A donor in a prolate valley

The masses along x, y and z are 1, 1 and 10. In effective atomic units H = ½p_x² + ½p_y² + 0.05p_z² − 1/r. Enclose E, the second level with L_z = m = 2 and odd parity under z → −z, in the 3D continuum.

Bounds are rounded outwards (lower ones down, upper ones up). Gaps and percentages come from the printed numbers.

Lowering every inverse mass to 0.1 leaves a Coulomb level with n = 5, so E ≥ −1/(2·0.1·5²) ≥ −0.20000.

To prove E ≥ ε, show that H − ε has at most one negative eigenvalue. For a share t of the kinetic energy, write H − ε = [t(p² + λ²)/2 − 1/r] + W. The bracket is diagonal in the Sturmians, which are Coulomb functions with the common exponent λ and ⟨1/r⟩ = 1. Its entries are tλn − 1, with n = radial nodes + ℓ + 1, so only the first few are negative. W is a sum of squares ‖Xψ‖². Projecting each Xψ on a few Sturmians can only lower it, and leaves a finite matrix (Bazley–Fox).

Take t = 0.1, λ = 1.15 and ε = −0.06613, so that W = 0.45(p_x² + p_y²) + 0.000005. Drop the last term, which is positive. Let c₁ to c₉ be ψ's coefficients on (nℓ) = 4f, 5f, 6f, 6h, 7f, 7h, 8f, 8h, 8k. The bracket is nonnegative on all others, and on these it gives
  −0.54c₁² − 0.425c₂² − 0.31c₃² − 0.31c₄² − 0.195c₅² − 0.195c₆² − 0.08c₇² − 0.08c₈² − 0.08c₉².
Projected on n ≤ 7, the term in p_x² + p_y² adds
  1.376(c₁ + 0.3453c₂ − (3/128)c₃ + (21√5/128)c₄ − 0.04992c₅ + 0.1236c₆ − 0.02365c₇ + 0.04500c₈)²
  + 1.516(c₂ + (22√2/75)c₃ − 0.01687c₄ − 0.1446c₅ + 0.3578c₆ − 0.06851c₇ + 0.1303c₈)²
  + 1.518(c₃ − (√5/55)c₄ + (√30/20)c₅ − (√15/220)c₆ − (√330/110)c₇ + 0.3142c₈)²
  + 1.492(c₄ + (7√3/111)c₆ − 0.07038c₈ + 0.5095c₉)²
  + 0.9488(c₅ − (√2/22)c₆ + (2√11/11)c₇ − (√13/22)c₈)²
  + 0.6408(c₆ + (√26/13)c₈ − 0.1296c₉)²
  + 0.5175(c₇)²
  + 0.5175(c₈)²
  + 0.5175(c₉)².
The sum has the diagonal 0.836, 1.26, 1.47, 1.37, 0.903, 0.683, 0.832, 0.747, 0.836. Eliminating c₉ down to c₁ gives the pivots 0.836, 0.738, 0.784, 0.545, 0.538, 0.580, 0.624, 0.252, −0.088. With only one negative pivot, E ≥ −0.06613.

Now every square is projected on n ≤ N + 1 and ℓ ≤ max ℓ + 1. The upper bound is Rayleigh–Ritz's on n ≤ N, with its own λ, and both are checked in interval arithmetic.
N | max ℓ | functions | λ | t | lower | upper | gap/binding | seconds, given λ
5 | 4 | 2 | 1.3 | 0.097 | −0.082 | −0.028 | 1.4 | 0.08
6 | 5 | 4 | 1.2 | 0.093 | −0.067 | −0.0305 | 0.93 | 0.07
8 | 7 | 9 | 1 | 0.094 | −0.0471 | −0.0356 | 0.29 | 0.07
10 | 9 | 16 | 0.8 | 0.099 | −0.0423 | −0.0378 | 0.12 | 0.08
13 | 12 | 30 | 0.8 | 0.099 | −0.03960 | −0.03872 | 0.022 | 0.09
17 | 13 | 54 | 0.8 | 0.099 | −0.03928 | −0.03899 | 0.0074 | 0.09
23 | 15 | 98 | 1 | 0.078 | −0.039154 | −0.039086 | 0.0017 | 0.1
31 | 18 | 168 | 0.8 | 0.099 | −0.0391284 | −0.0391119 | 4.2e-4 | 0.2
43 | 22 | 310 | 0.8 | 0.099 | −0.03912203 | −0.03912100 | 2.6e-5 | 0.4
59 | 27 | 572 | 1 | 0.078 | −0.039121647 | −0.039121631 | 4.1e-7 | 1
The binding energy obeys 0.039121631 ≤ −E ≤ 0.039121647, and relative gaps use its lower end. The earlier lower bounds fall short of the best upper one by 411% (heaviest mass) and 69% (the worked projection).

At N = 43 and ε = −0.03912203, W = 0.4505(p_x² + p_y²) + 0.0005p_z² + 0.00744203. Without the term in p_x² + p_y², the bound is −0.21; without p_z², the bound is −0.039218.

Keeping only the lowest angular momenta, at N = 43 and the same λ, with t searched afresh:
max ℓ | its weight in ψ at N = 59 (uncertified) | lower | upper
3 | 0.5989 | none found | −0.0285
5 | 0.2112 | none found | −0.0338
7 | 0.1151 | none found | −0.0366
9 | 0.0503 | −0.0417 | −0.0380
11 | 0.0175 | −0.03975 | −0.03874

The best Ritz function's moments (uncertified) are ⟨1/r⟩ ≈ 0.0782, ⟨x² + y²⟩ ≈ 201, ⟨z²⟩ ≈ 55.8, ⟨p_x² + p_y²⟩ ≈ 0.0592 and ⟨p_z²⟩ ≈ 0.191.

Other levels, bounded the same way:
sector | level | lower | upper | level − E ≥ | ≤
m = 0, even in z | 1 | −0.922393 | −0.922383 | −0.883272 | −0.883261
m = 0, odd in z | 1 | −0.395371 | −0.395356 | −0.356250 | −0.356234
m = 1, even in z | 1 | −0.173774 | −0.173772 | −0.134653 | −0.134650
m = 2, odd in z | 1 | −0.054200 | −0.054198 | −0.015079 | −0.015076

Varying the mass along z:
mass along z | binding at least | at most
3 | 0.028197 | 0.028198
7 | 0.035745 | 0.035748
10 | 0.039121 | 0.039122
14 | 0.042330 | 0.042332